Magnetization steps of spins 3/2 on a 10-site fragment of the body-centred cubic lattice

All 10 sites have spin s = 3/2. H = Σ J Sᵢ·Sⱼ over 13 bonds:
J = 1 on 1–2, 1–3, 2–6, 2–7, 3–6, 3–7, 3–8, 4–8, 4–9, 5–8, 5–9, 8–10, 9–10
Bound the lowest energy E(S) of each total spin. With M the total Sᶻ, which M are provably the ground state's in H − hM?

Bounds on E(S) are rounded outwards (lower ones down, upper ones up). Gaps, steps and percentages come from the printed numbers.

The polarized state has E(15) = 13×2.25 = 29.25. A magnon Σ uᵢS⁻ᵢ lowers this by ε if εuᵢ = Σⱼ J sⱼ(uᵢ − uⱼ). Here Σⱼ J sⱼ is 3 on {1,4,5,6,7,10}, 4.5 on {2,9} and 6 on {3,8}, which leads to ε(ε − 3)⁴(ε − 9/2)(ε − 15/2)(ε − 9)(ε² − 6ε + 9/4) = 0. The largest ε is 9. With each spin split into 2s spins 1/2, magnons are bosons whose hard cores and SᶻSᶻ repulsion (J > 0) only raise the energy, so E(15 − k) ≥ 29.25 − 9k, and ε is the saturation field. A mode with this ε has u = 3 on {8}, 1 on {1,6,7,9}, −1 on {2,4,5,10} and −3 on {3}.

For S = 4, split H − 1.25M into solvable pieces, whose minima add up to a lower bound. S(A) sums the spins on the sites A, and a ⊗ b → c gives the sizes of two spins and of their sum. M′ is a piece's own M:
  0.5 S₂·S(1,6,7) is least at 3/2 ⊗ 9/2 → 3: 0.5×(−8.25) = −4.125; likewise S₉·S(4,5,10)
  0.5 S₃·S(1,6,7,8) is least at 3/2 ⊗ 6 → 9/2: 0.5×(−10.5) = −5.25; likewise S₈·S(3,4,5,10)
  0.5 S(2,3)·S(1,6,7) − 1.25M′ is least at 3 ⊗ 9/2 → 3/2: 0.5×(−16.5) − 1.25×(3/2) = −10.125; likewise S(8,9)·S(4,5,10)
Bonds in several pieces get their full J: 2×0.5 = 1 on 1–2, 1–3, 3–8 (and bonds equivalent by symmetry). The pieces' fields total 1.25 on every site. The sum is −2×4.125 − 2×5.25 − 2×10.125 = −39, so at M = S, E(S) ≥ −39 + 1.25S.

A moment bound minimizes ⟨H⟩ requiring only ⟨O†O⟩ ≥ 0 for spin polynomials O of a given degree (at degree 3, scalars and vectors on connected sites), and that S² acts as S(S+1) in the moments used. From degree 2 it also uses two facts about a sector's lowest state: ⟨[H, Sᵢ·Sⱼ×Sₖ]⟩ = 0, and ⟨[O, [H, O]]⟩ ≥ 0 for O = Σ c Sᵢ·Sⱼ. At S = 4 the sizes are 10 (<0.1 s), 115 (0.1 s) and 301 (0.2 s) moments. Certified bounds on E(S), with the pieces retuned for each S:
S | multiplets | magnons ≥ | pieces ≥ | degree 1 ≥ | degree 2 ≥ | degree 3 ≥ | trial ≤
14 | 9 | 20.250 | 20.250 | 1.851 | 20.142 | 20.249 | 20.250
13 | 45 | 11.250 | 11.340 | −5.726 | 11.915 | 12.109 | 12.126
12 | 165 | 2.250 | 3.397 | −12.687 | 4.463 | 4.712 | 4.746
11 | 485 | −6.750 | −3.973 | −19.044 | −2.299 | −2.019 | −1.974
10 | 1197 | −15.750 | −10.250 | −24.802 | −8.424 | −8.133 | −8.080
9 | 2553 | −24.750 | −15.750 | −29.958 | −13.942 | −13.651 | −13.594
8 | 4785 | −33.750 | −20.250 | −34.498 | −18.874 | −18.583 | −18.526
7 | 7965 | −42.750 | −24.750 | −38.401 | −23.216 | −22.928 | −22.871
6 | 11,845 | −51.750 | −28.250 | −41.629 | −26.941 | −26.670 | −26.616
5 | 15,753 | −60.750 | −31.750 | −44.147 | −29.984 | −29.763 | −29.718
4 | 18,657 | −69.750 | −34.000 | −45.968 | −32.246 | −32.106 | −32.080
3 | 19,425 | −78.750 | −35.250 | −47.208 | −33.646 | −33.555 | −33.539
2 | 17,225 | −87.750 | −35.250 | −48.021 | −34.290 | −34.256 | −34.245
1 | 11,925 | −96.750 | −35.250 | −48.516 | −34.660 | −34.647 | −34.642
0 | 4269 | −105.750 | −35.250 | −48.751 | −34.831 | −34.827 | −34.826

Relative to the spectrum's width, about 29.25 + 34.826 = 64.076, the worst gaps to the trial energies are 111% for magnons (at S = 0), 3.4% for pieces (at S = 10), 29% for degree 1 (at S = 14), 0.54% for degree 2 (at S = 8) and 0.089% for degree 3 (at S = 7).

M = S is lowest wherever its trial energy − hS is below the lower bound − hS′ of every other spin S′. That proves these steps below saturation:
  M = 0 between h = 0 and −34.647 + 34.826 = 0.179
  M = 1 between h = −34.642 + 34.827 = 0.185 and −34.256 + 34.642 = 0.386
  M = 2 between h = −34.245 + 34.647 = 0.402 and −33.555 + 34.245 = 0.69
  M = 3 between h = −33.539 + 34.256 = 0.717 and −32.106 + 33.539 = 1.433
  M = 4 between h = −32.08 + 33.555 = 1.475 and −29.763 + 32.08 = 2.317
  M = 5 between h = −29.718 + 32.106 = 2.388 and −26.67 + 29.718 = 3.048
  M = 6 between h = −26.616 + 29.763 = 3.147 and −22.928 + 26.616 = 3.688
  M = 7 between h = −22.871 + 26.67 = 3.799 and −18.583 + 22.871 = 4.288
  M = 8 between h = −18.526 + 22.928 = 4.402 and −13.651 + 18.526 = 4.875
  M = 9 between h = −13.594 + 18.583 = 4.989 and −8.133 + 13.594 = 5.461
  M = 10 between h = −8.08 + 13.651 = 5.571 and −2.019 + 8.08 = 6.061
  M = 11 between h = −1.974 + 8.133 = 6.159 and 4.712 + 1.974 = 6.686
  M = 12 between h = 4.746 + 2.019 = 6.765 and 12.109 − 4.746 = 7.363
  M = 13 between h = 12.126 − 4.712 = 7.414 and 20.25 − 12.126 = 8.124
  M = 14 between h = 20.25 − 12.109 = 8.141 and 29.25 − 20.25 = 9
The widest of these, at 14/15 of the full M, spans 9.5% of the saturation field. The graph is bipartite, so Lieb–Mattis gives S = 0 at h = 0 without any numerics.